How small can Es²³⁺ be?

The einsteinium ion Es²³⁺ has 76 electrons and a fixed nucleus, with H = Σᵢ(−½∇ᵢ² − 99/rᵢ) + W (continuum, nonrelativistic, atomic units), where W sums 1/rᵢⱼ over 2850 pairs. What do bounds on energies prove about ⟨Σrᵢ⟩, ⟨Σrᵢ²⟩ and ⟨Σ1/rᵢ²⟩ in an exact ground state, of energy E?

Bounds are rounded outwards (lower ones down, upper ones up), as are the two percentages that pin ⟨Σ1/rᵢ²⟩. The gap and percentages come from the printed numbers.

The Hartree–Fock determinant [Xe] 4f¹⁴ 5d⁸ ³F gives E ≤ −30360. So for an observable A and any number t, a lower bound L on H + tA gives, in the ground state, t⟨A⟩ ≥ L − E ≥ L + 30360. Smearing the 76 electrons to Gaussians of width s lowers their repulsion, and their difference from a screening charge (charges q shaped like exp(−r²/a²)) has a positive Coulomb energy. Dropping that square gives Onsager's inequality W ≥ Σᵢu(rᵢ) − D, with u(r) = maxₛ[Σq erf(r/√(a² + s²))/r − 1/(√(2π)s)] and D = ΣΣqq′/√(π(a² + a′²)). That leaves independent electrons, whose lowest levels we add up. At t = 0, (q, a) = (3.3, 0.02), (13.3, 0.07), (32.9, 0.21), (26.2, 0.5) gives D ≤ 10088.14 (the unrounded sum of self-energies near 217, 1008, 2056, 548 and cross terms near 680, 581, 195, 2231, 779, 1794). At a few radii, with one term for each Gaussian and the smeared electron's self-energy last, adding the terms as rounded:

r | best s | u(r) | screened charge 99 − ru
0.01 | 0.011 | 153 + 210 + 176 + 59 − 36 = 562 | 93.4
0.03 | 0.016 | 99 + 197 + 175 + 59 − 25 = 505 | 83.9
0.1 | 0.035 | 33.0 + 123.6 + 162.4 + 58.2 − 11.4 = 365.8 | 62.4
0.3 | 0.082 | 11.0 + 44.3 + 103.1 + 52.2 − 4.9 = 205.7 | 37.3
1 | 0.34 | 3.30 + 13.30 + 32.89 + 25.69 − 1.17 = 74.01 | 25.0

Lower bounds on the filled levels of −½∇² − 99/r + u are 1s² −4352.81, 2s² −789.50, 2p⁶ −768.28, 3s² −221.86, 3p⁶ −210.95, 3d¹⁰ −190.04, 4s² −74.23, 4p⁶ −68.94, 4d¹⁰ −58.91, 4f¹⁴ −44.95, 5s² −31.50, 5p⁶ −29.20, 5d⁸ −24.99, so E ≥ −20722.74 − 10088.14 ≥ −30811. That gap, 451 or 1.5% of the upper bound's size, gets divided by t, so t can't be small, while a large t distorts the atom.

The virial theorem puts the kinetic energy at T ≤ 30811. Hardy's inequality gives ⟨Σ1/rᵢ²⟩ ≤ 8T ≤ 246488. Filling oscillator shells, 2 × 1.5 + 6 × 2.5 + 12 × 3.5 + 20 × 4.5 + 30 × 5.5 + 6 × 6.5 = 354, gives ⟨Σrᵢ²⟩ ≥ 354²/2T ≥ 2.0. Filling hydrogenic ones gives ⟨Σ1/rᵢ⟩ ≤ 2√((2/2 + 8/8 + 18/18 + 32/32 + 16/50)T) ≤ 730, so ⟨Σrᵢ⟩ ≥ 76²/730 ≥ 7.9. Adding tA to the one-electron potential, and refitting the screening, gives, around the best t:

A | t | L | ⟨A⟩
Σ1/rᵢ² | −0.015 | −31653 | ≤ 86200
Σ1/rᵢ² | −0.03 | −32625 | ≤ 75500
Σ1/rᵢ² | −0.07 | −36283 | ≤ 84615
Σ1/rᵢ² | 0.02 | −29840 | ≥ 26000
Σ1/rᵢ² | 0.05 | −28620 | ≥ 34800
Σ1/rᵢ² | 0.1 | −27007 | ≥ 33530
Σrᵢ | 100 | −28700 | ≥ 16.6
Σrᵢ | 200 | −26810 | ≥ 17.7
Σrᵢ | 500 | −21880 | ≥ 16.9
Σrᵢ² | 150 | −29557 | ≥ 5.3
Σrᵢ² | 300 | −28595 | ≥ 5.8
Σrᵢ² | 700 | −26723 | ≥ 5.1

With the term 300r², (q, a) = (1.8, 0.015), (6.5, 0.043), (16, 0.11), (51.4, 0.27) gives D ≤ 11834.39 and, per electron, the lower bounds 1s² −4313.20, 2s² −752.38, 2p⁶ −730.96, 3s² −183.41, 3p⁶ −172.71, 3d¹⁰ −152.46, 4s² −23.66, 4p⁶ −18.80, 4d¹⁰ −10.02, 4f¹⁴ 0.94, 5s² 54.72, 5p⁶ 56.88, 5g⁸ 60.11, so H + tA ≥ −16760.16 − 11834.39 ≥ −28595. Hence ⟨Σrᵢ²⟩ ≥ (−28595 + 30360)/300 ≥ 5.8. Compared with t = 0, this filling has 8 more in 5g, with 8 fewer in 5d.

With the term 200r, (q, a) = (2.5, 0.017), (10.5, 0.057), (27.9, 0.16), (35, 0.33) gives D ≤ 11814.94 and, per electron, the lower bounds 1s² −4303.49, 2s² −736.77, 2p⁶ −716.44, 3s² −160.81, 3p⁶ −150.76, 3d¹⁰ −131.81, 4s² 4.15, 4p⁶ 8.86, 4d¹⁰ 17.39, 4f¹⁴ 27.96, 5s² 77.55, 5p⁶ 79.81, 5d⁸ 83.54, so H + tA ≥ −14994.36 − 11814.94 ≥ −26810. Hence ⟨Σrᵢ⟩ ≥ (−26810 + 30360)/200 ≥ 17.7.

The term −0.03/r² lowers the effective l of s states to √(¼ − 0.06) − ½ = −0.064. Then (q, a) = (3, 0.018), (12.5, 0.065), (32.7, 0.2), (27.5, 0.49) gives D ≤ 10170.76 and, per electron, the lower bounds 1s² −5034.39, 2s² −861.81, 2p⁶ −787.89, 3s² −238.38, 3p⁶ −215.13, 3d¹⁰ −191.92, 4s² −78.88, 4p⁶ −70.10, 4d¹⁰ −59.37, 4f¹⁴ −45.07, 5s² −32.92, 5p⁶ −29.53, 5d⁸ −25.11, so H + tA ≥ −22453.42 − 10170.76 ≥ −32625. Hence ⟨Σ1/rᵢ²⟩ ≤ (−32625 + 30360)/(−0.03) ≤ 75500.

For comparison, per electron in the determinant's (not canonical) orbitals:

subshell | ⟨1/r²⟩ | ⟨r⟩ | ⟨r²⟩
1s | 19418 | 0.0153 | 0.000311
2s | 2216 | 0.0637 | 0.00475
2p | 741 | 0.0537 | 0.00348
3s | 528 | 0.157 | 0.0282
3p | 177 | 0.149 | 0.0256
3d | 104 | 0.129 | 0.0193
4s | 149 | 0.330 | 0.122
4p | 50.0 | 0.328 | 0.122
4d | 28.4 | 0.321 | 0.118
4f | 17.9 | 0.302 | 0.105
5s | 44.5 | 0.642 | 0.459
5p | 14.8 | 0.658 | 0.483
5d | 8.11 | 0.692 | 0.536
sum over all 76 | 52247 | 23.8 | 12.2

So ⟨Σ1/rᵢ²⟩, of which 1s supplies 74%, is pinned between 66% and 145% of the determinant's value. The bound on ⟨Σrᵢ⟩ reaches 74% (from T alone, 33%), and that on ⟨Σrᵢ²⟩, of which 5d supplies 35%, reaches 48% (from T alone, 16%). Neither gets an upper bound, since for t < 0 the energy is unbounded below.